Finite-size gap criteria for a 4-state chain with a matrix-product ground state

On an infinite chain with the states |0⟩, |1⟩, |2⟩, |3⟩, Ω has amplitudes ⋯A(s₁)A(s₂)⋯, where
A(0) = [[1,−1], [−1,1]]
A(1) = [[2,0], [1,1]]
A(2) = [[1,1], [1,1]]
A(3) = [[0,2], [1,−2]]
In H = Σhᵢ, each h projects 2 adjacent sites on the kernel of their density matrix in Ω. Bound the bulk gap Δ.

All bounds are rounded outwards (lower ones down, upper ones up). The percentage width comes from the printed bounds, as does the factor after “at least”, which is rounded down.

The entries of A(s₁)A(s₂) give the 2-site states that occur in Ω:
(1,1): 2|00⟩ + |01⟩ − |03⟩ + 2|10⟩ + 4|11⟩ + 2|12⟩ + 3|21⟩ + 2|22⟩ + |23⟩ − 2|30⟩ + 2|31⟩ + 2|32⟩ + 2|33⟩
(1,2): −2|00⟩ − |01⟩ + 4|03⟩ − 2|10⟩ + 2|12⟩ + 4|13⟩ + |21⟩ + 2|22⟩ + 2|30⟩ + 2|31⟩ + 2|32⟩ − 4|33⟩
(2,1): −2|00⟩ − |01⟩ + |03⟩ + 3|11⟩ + 2|12⟩ + |13⟩ + 3|21⟩ + 2|22⟩ + |23⟩ + 3|30⟩ − |32⟩ − 2|33⟩
(2,2): 2|00⟩ + |01⟩ − 4|03⟩ + |11⟩ + 2|12⟩ + |21⟩ + 2|22⟩ − 3|30⟩ − 2|31⟩ − |32⟩ + 6|33⟩
They span 4 of 16 dimensions. Products of length 1 span all 2×2 matrices and 2 sites have exactly 4 zero-energy states. So on any longer stretch those differ only by their end indices, and Ω is the infinite chain's only one. The range of h is the orthogonal complement, spanned by these vectors:
|02⟩
|20⟩
|12⟩ − |22⟩; |00⟩ + |03⟩ + |23⟩ − |31⟩; |00⟩ + |30⟩ − |31⟩ + |32⟩; |01⟩ − |10⟩ − |12⟩ + |21⟩; |00⟩ − |01⟩ − |10⟩ − |12⟩ + |21⟩; |00⟩ − |03⟩ − |10⟩ + |23⟩ − |33⟩; |10⟩ − |11⟩ + |12⟩ + |31⟩ − |32⟩; |01⟩ − |10⟩ + |11⟩ − |21⟩ + |31⟩ − |32⟩; |10⟩ + |12⟩ − 2|23⟩ − |30⟩ − |32⟩ − |33⟩; 2|10⟩ + 2|13⟩ − |22⟩ − |31⟩

H² is H plus anticommutators, and only those of overlapping terms can be negative. Projectors obey {h₁,h₂} ≥ −c(h₁ + h₂), where c² is the largest eigenvalue x < 1 of h₁h₂. Its distinct blocks with such an x above 0:
On the 62 states connected to |000⟩ h₁ and h₂ have ranks 46 and 46; x = 0.472
So c ≤ 0.688: H² ≥ (1 − 2c)H has coefficient −0.376 and fails.

Finite-size criteria. Let εₘ be the least nonzero level of m consecutive terms. Here ε₄ ≥ 0.1008, so for weights wⱼ the translates of (Σwⱼhⱼ)² sum to at least ε₄(Σwⱼ)²H/4, by Cauchy–Schwarz. That sum counts the products of terms n apart with weight qₙ = Σwⱼwⱼ₊ₙ. Compared with q₁H², it lacks only products of commuting terms, which are ≥ 0, and h² = h bounds its excess.
Knabe's flat weights: w = (1, 1, 1, 1), q = (4, 3, 2, 1), so 3H² + H ≥ (4²/4)·0.1008H, which is empty unless ε₄ > 1/4.
Gosset and Mozgunov's j(m + 1 − j): w = (2, 3, 3, 2), q = (26, 21, 12, 4), so 21H² + 5H ≥ (10²/4)·0.1008H, which is empty unless ε₄ > 1/5.

The transfer map E(X) = ΣA(s)XA(s)ᵀ is [[6,0,0,6], [2,4,4,−4], [2,4,4,−4], [4,−1,−1,7]] on X₁₁,X₁₂,X₂₁,X₂₂. From x(x − 12)(x² − 9x + 6) = 0 its top eigenvalue is λ = 12, with left eigenvector L = [[2,−1], [−1,4]] and right R = [[2,−1], [−1,2]]. The next in modulus is 8.27, so the correlation length is 2.69.

One site has density matrix [[48,18,0,−63], [18,20,8,−22], [0,8,8,−1], [−63,−22,−1,92]]/168. A single mode Σₓe^(ikx)(Oₓ − ⟨O⟩)Ω is orthogonal to Ω, so Δ is at most its energy f/S, where f and S are the Fourier sums over all x of ⟨O₀†HOₓ⟩ and of the connected Cₓ = ⟨O₀†Oₓ⟩. Cₓ and S come from unrounded values. The 9 best distinct bounds from the |s⟩⟨t|, with k the best multiple of π/2 or π/3 for each O:
O | ⟨O⟩ | C₀, C₁, C₂ | f | k | S | Δ ≤
|0⟩⟨3| | −3/8 | 547/1344, 1/64, 37/2016 | 0.626 − 0.00807 cos k | 0 | 107/192 | 1.11
|1⟩⟨1| | 5/42 | 185/1764, 5/196, 13/784 | 0.10698 − 0.0015345 cos k | 0 | 0.26231 | 0.402
|1⟩⟨2| | 1/21 | 20/441, 2/147, 0.00889 | 0.04693 − 0.001083 cos k | 0 | 0.1297 | 0.354
|2⟩⟨1| | 1/21 | 103/882, 2/147, 0.00889 | 0.17123 − 0.0085248 cos k | 0 | 0.20109 | 0.810
|2⟩⟨2| | 1/21 | 20/441, 2/147, 61/7056 | 0.05249 + 0.003547 cos k | 0 | 395/3087 | 0.438
|3⟩⟨0| | −3/8 | 65/448, 1/64, 37/2016 | 0.1828 − 0.02262 cos k | 0 | 397/1344 | 0.543
|3⟩⟨1| | −11/84 | 719/7056, 1/588, 83/28224 | 0.1284 − 0.007928 cos k | 0 | 0.1258 | 0.958
|3⟩⟨2| | −1/168 | 0.0476, −5/9408, 1/4704 | 0.0595 − 0.00659 cos k | 0 | 0.0466 | 1.14
|3⟩⟨3| | 23/42 | 437/1764, 11/294, 23/1176 | 0.3376 + 0.02067 cos k | 0 | 0.4460 | 0.804
Optimizing a plane wave of one tensor B that replaces the A's on 1, 2, 3, 4 sites (12, 48, 192, 768 parameters, 4 s) gives Δ ≤ 0.0308, 0.0298, 0.0293, 0.0290 at k = 0.

The lower bounds from each length follow, but no length makes a finite-size criterion positive. A semidefinite program also finds a γ for which H² − γH splits into positive m-term pieces and positive distant products, so Δ ≥ γ.
m | largest matrix | εₘ ≥ | unknowns in the program | γ | seconds
2 | 62 | 0.3128 | 57 | 0.00102 | 0.08
3 | 254 | 0.1706 | 1713 | 0.00773 | 5
4 | 1022 | 0.1008 | – | not run | 1

So 0.00773 ≤ Δ ≤ 0.0290, a width of 73% of the upper bound. The level ε₄ exceeds Δ by a factor of at least 3.4.

Multiplying A(2) by t and rebuilding h gives these brackets, from γ on 3 terms and B on 3 sites:
t | correlation length | Δ
1/3 | 1.30 | 0.0217 to 0.0826
1/2 | 1.44 | 0.0153 to 0.0721
1 | 2.69 | 0.00773 to 0.0293
2 | 1.64 | 0 to 0.0845
3 | 0.789 | 0.00151 to 0.275